Building Bazley's bound for ¹A₁, ³B₂ and ¹B₂ in two electrons on charges 3/2, 1/2 and 3/2 (isosceles triangle with apex angle 90°, R = 2.5 bohr)

Two electrons move in the continuum around fixed point charges: X(1) and X(3) are each a distance R from X(2), at an angle of 90°, where R = 2.5. In atomic units Ĥ = h₁ + h₂ + 1/r₁₂, with h = −∇²/2 − (3/2)/r_X(1) − (1/2)/r_X(2) − (3/2)/r_X(3). Energies omit the Coulomb energy among the centres, 2·(3/4)/2.5 + (9/4)/3.536 ≈ 1.236. The point group is C2v, with X(1) at (0, 1.77, −0.25), X(2) at (0, 0, 1.52) and X(3) at (0, −1.77, −0.25). In each of the sectors ¹A₁ (totally symmetric), ³B₂ (transforming like y) and ¹B₂, the levels are E₀ ≤ E₁ ≤ …, with each multiplet counted once. Which configurations carry the lower bound on E₀?

Bounds are rounded outwards (lower ones down, upper ones up), and M's diagonal is rounded up with a margin. Gaps and percentages come from the printed numbers.

The states of h below −0.319 are counted by the eigenvalues above 1 of its Birman–Schwinger kernel. Expanding that in 1518 Sturmians, with a bound on the rest, shows that eigenvalue number 28 is at most 0.974, so there are only 27: 11×a₁ + 7×b₂ + 6×b₁ + 3×a₂. Gaussian orbitals |i⟩ approximate those, and 5×a₁ + 3×b₁ + 3×b₂ + a₂ more, marked °, allow for correlation. Bounds on their residuals prove h ≥ Σ eᵢ|i⟩⟨i| − 0.319(1 − P), where P projects on all 39. These are the main ones used below, with their radius about the centre of charge, their mean inverse distance from each kind of centre (which shows where they sit) and their e:

orbital | √⟨r²⟩ | ⟨1/r_X(1)⟩ | ⟨1/r_X(2)⟩ | e
1a₁ | 1.93 | 0.85 | 0.45 | −1.8135
1b₂ | 2.08 | 0.93 | 0.40 | −1.7118
2a₁ | 2.31 | 0.47 | 0.80 | −1.0450
3a₁ | 2.7 | 0.46 | 0.34 | −0.8641
4a₁ | 3.9 | 0.33 | 0.29 | −0.7240
2b₂ | 3.4 | 0.37 | 0.38 | −0.6913
3b₂ | 4.3 | 0.33 | 0.24 | −0.6407
9a₁ | 6.9 | 0.19 | 0.18 | −0.3999
7b₂ | 7.7 | 0.19 | 0.15 | −0.3560
8b₂° | 3.5 | 0.61 | 0.38 | −0.1848
15a₁° | 4.4 | 0.65 | 0.33 | −0.1355
10b₂° | 4.4 | 0.77 | 0.31 | −0.0588

Without repulsion a configuration has its bare energy, the sum of its e. A state with an electron outside P is only known to lie above −1.8135 − 0.319 = −2.1325, a ceiling on every bound from these orbitals. Bazley's projection restores part of the repulsion: by Cauchy–Schwarz, 1/r₁₂ is at least the operator that is (Q r₁₂ Q)⁻¹ on a set Q of configurations and 0 elsewhere, so that replacement lowers every level. A bound is set either by an eigenvalue of the matrix inside Q or by something left outside. Q starts from the lowest configuration. Each later step adds the lowest one outside if that holds the bound down, and otherwise the one that gains most at that step. The first few give a certificate: with their bare energies D on a diagonal and a rounded matrix M ≥ Q r₁₂ Q, completing squares in D + M⁻¹ − x leaves as many negative ones as there are eigenvalues below x. That is done with the exact M⁻¹ and shown rounded, without terms under 0.0005, and rounding M and x can leave it a little below the table's row for the same configurations. The conclusions use each table's last row, and not these short certificates.

¹A₁ has 16·17/2 (a₁⊗a₁) + 10·11/2 (b₂⊗b₂) + 9·10/2 (b₁⊗b₁) + 4·5/2 (a₂⊗a₂) = 246 configurations. From above, 256 correlated Gaussians give −3.2395, which leaves 0.3875 to recover from bare (1a₁)².

added to Q | its bare energy | bound set by | E₀ ≥ | recovered
(1a₁)² | −1.8135 − 1.8135 = −3.6270 | (1b₂)² | −3.4236 | 52.5%
(1b₂)² | −1.7118 − 1.7118 = −3.4236 | Q's matrix | −3.2602 | 94.7%
1a₁ 4a₁ | −1.8135 − 0.7240 = −2.5375 | Q's matrix | −3.2566 | 95.6%
1a₁ 3a₁ | −1.8135 − 0.8641 = −2.6776 | Q's matrix | −3.2542 | 96.2%
1a₁ 15a₁° | −1.8135 − 0.1355 = −1.9490 | Q's matrix | −3.2528 | 96.6%
1a₁ 9a₁ | −1.8135 − 0.3999 = −2.2134 | Q's matrix | −3.2513 | 97.0%
1a₁ 2a₁ | −1.8135 − 1.0450 = −2.8585 | Q's matrix | −3.2504 | 97.2%
all 246 |  | Q's matrix | −3.2458 | 98.4%

For the first three, with x = −3.259:

rows of M | rows of M⁻¹, to four decimals | diagonal of D + M⁻¹ − x
2.44  −1.03  −0.42 | 0.5022  0.1994  0.0474 | 0.1342
−1.03  2.57  0.10 | 0.1994  0.4687  0.0092 | 0.3041
−0.42  0.10  4.03 | 0.0474  0.0092  0.2529 | 0.9744

The quadratic form is about 0.974(v₃ + 0.049v₁ + 0.009v₂)² + 0.304(v₂ + 0.655v₁)² + 0.0016v₁². Outside Q nothing is below 1a₁ 2a₁ at −2.8585, so E₀ ≥ −3.259, against the table's −3.2566. Ignoring everything outside Q, (1a₁)² alone, with its own ⟨r₁₂⟩, would give the false −3.6270 + 1/2.430 ≈ −3.215. Using only M's diagonal would give −3.217, which is 0.0225 above the upper bound.

³B₂ has 16·10 (a₁⊗b₂) + 9·4 (b₁⊗a₂) = 196 configurations. From above, 128 correlated Gaussians give −3.2221, which leaves 0.3032 to recover from bare 1a₁ 1b₂.

added to Q | its bare energy | bound set by | E₀ ≥ | recovered
1a₁ 1b₂ | −1.8135 − 1.7118 = −3.5253 | Q's matrix | −3.2418 | 93.5%
1b₂ 3a₁ | −1.7118 − 0.8641 = −2.5759 | Q's matrix | −3.2381 | 94.7%
1b₂ 2a₁ | −1.7118 − 1.0450 = −2.7568 | Q's matrix | −3.2362 | 95.3%
1b₂ 4a₁ | −1.7118 − 0.7240 = −2.4358 | Q's matrix | −3.2342 | 96.0%
1a₁ 3b₂ | −1.8135 − 0.6407 = −2.4542 | Q's matrix | −3.2335 | 96.2%
1a₁ 8b₂° | −1.8135 − 0.1848 = −1.9983 | Q's matrix | −3.2327 | 96.5%
1a₁ 10b₂° | −1.8135 − 0.0588 = −1.8723 | Q's matrix | −3.2322 | 96.7%
all 196 |  | Q's matrix | −3.2274 | 98.3%

For the first three, with x = −3.238:

rows of M | rows of M⁻¹, to four decimals | diagonal of D + M⁻¹ − x
3.54  −0.46  −0.34 | 0.2912  0.0426  0.0328 | 0.0039
−0.46  3.18  −0.05 | 0.0426  0.3208  0.0099 | 0.9829
−0.34  −0.05  3.08 | 0.0328  0.0099  0.3285 | 0.8097

The quadratic form is about 0.983(v₂ + 0.043v₁ + 0.010v₃)² + 0.810(v₃ + 0.040v₁)² + 0.0007v₁². Outside Q nothing is below 1a₁ 2b₂ at −2.5048, so E₀ ≥ −3.238, against the table's −3.2362.

¹B₂ has 16·10 (a₁⊗b₂) + 9·4 (b₁⊗a₂) = 196 configurations. From above, 256 correlated Gaussians give −2.7460, which leaves 0.7793 to recover from bare 1a₁ 1b₂.

added to Q | its bare energy | bound set by | E₀ ≥ | recovered
1a₁ 1b₂ | −1.8135 − 1.7118 = −3.5253 | Q's matrix | −2.8470 | 87.0%
1a₁ 3b₂ | −1.8135 − 0.6407 = −2.4542 | Q's matrix | −2.8417 | 87.7%
1b₂ 4a₁ | −1.7118 − 0.7240 = −2.4358 | Q's matrix | −2.8369 | 88.3%
1a₁ 10b₂° | −1.8135 − 0.0588 = −1.8723 | Q's matrix | −2.8325 | 88.9%
1b₂ 15a₁° | −1.7118 − 0.1355 = −1.8473 | Q's matrix | −2.8281 | 89.5%
1a₁ 7b₂ | −1.8135 − 0.3560 = −2.1695 | Q's matrix | −2.8247 | 89.9%
1b₂ 3a₁ | −1.7118 − 0.8641 = −2.5759 | Q's matrix | −2.8213 | 90.3%
all 196 |  | Q's matrix | −2.7857 | 94.9%

For the first three, with x = −2.838:

rows of M | rows of M⁻¹, to four decimals | diagonal of D + M⁻¹ − x
1.475  −0.282  −0.219 | 0.6962  0.0562  0.0503 | 0.0089
−0.282  4.325  −0.933 | 0.0562  0.2478  0.0597 | 0.6316
−0.219  −0.933  4.077 | 0.0503  0.0597  0.2616 | 0.6638

The quadratic form is about 0.664(v₃ + 0.076v₁ + 0.090v₂)² + 0.626(v₂ + 0.083v₁)² + 0.0008v₁². Outside Q nothing is below 1b₂ 2a₁ at −2.7568, so E₀ ≥ −2.838, against the table's −2.8369.

Taking out of the full Q every configuration with an orbital of one symmetry lowers the bounds by:

orbitals | ¹A₁ | ³B₂ | ¹B₂
a₁ | 0.3812 (to bare (1a₁)²) | 0.2979 (to bare 1a₁ 1b₂) | 0.7396 (to bare 1a₁ 1b₂)
b₂ | 0.1778 (to bare (1b₂)²) | 0.2979 (to bare 1a₁ 1b₂) | 0.7396 (to bare 1a₁ 1b₂)
b₁ | 0.0009 | 0.0004 | 0.0077
a₂ | under 0.0001 | 0.0004 | 0.0077

The full bounds took 31 s. In the vector that attains each (uncertified), the slack comes from the projected repulsion and from replacing h by e. Those two parts reach from the unrounded bound up to that vector's own true energy, and so need not add up to the gap to the Gaussians' upper bound. That gap is also given relative to the ionization energy (the ion's ground energy, from a separate trial function, less this level's upper bound: −1.812 + 3.239 = 1.427 for ¹A₁, −1.812 + 3.222 = 1.410 for ³B₂, −1.812 + 2.746 = 0.934 for ¹B₂).

sector | leading weights | true − projected repulsion | ⟨h₁ + h₂⟩ − bare | gap
¹A₁ | (1a₁)² 0.689, (1b₂)² 0.303, 1a₁ 4a₁ 0.0020 | 0.3146 − 0.3124 = 0.0022 | 0.0044 | 0.0063 (0.44%)
³B₂ | 1a₁ 1b₂ 0.993, 1b₂ 3a₁ 0.0021, 1b₂ 2a₁ 0.0019 | 0.2925 − 0.2918 = 0.0007 | 0.0046 | 0.0053 (0.38%)
¹B₂ | 1a₁ 1b₂ 0.906, 1b₂ 2a₁ 0.046, 1a₁ 3b₂ 0.013 | 0.6896 − 0.6459 = 0.0437 | 0.0074 | 0.0397 (4.3%)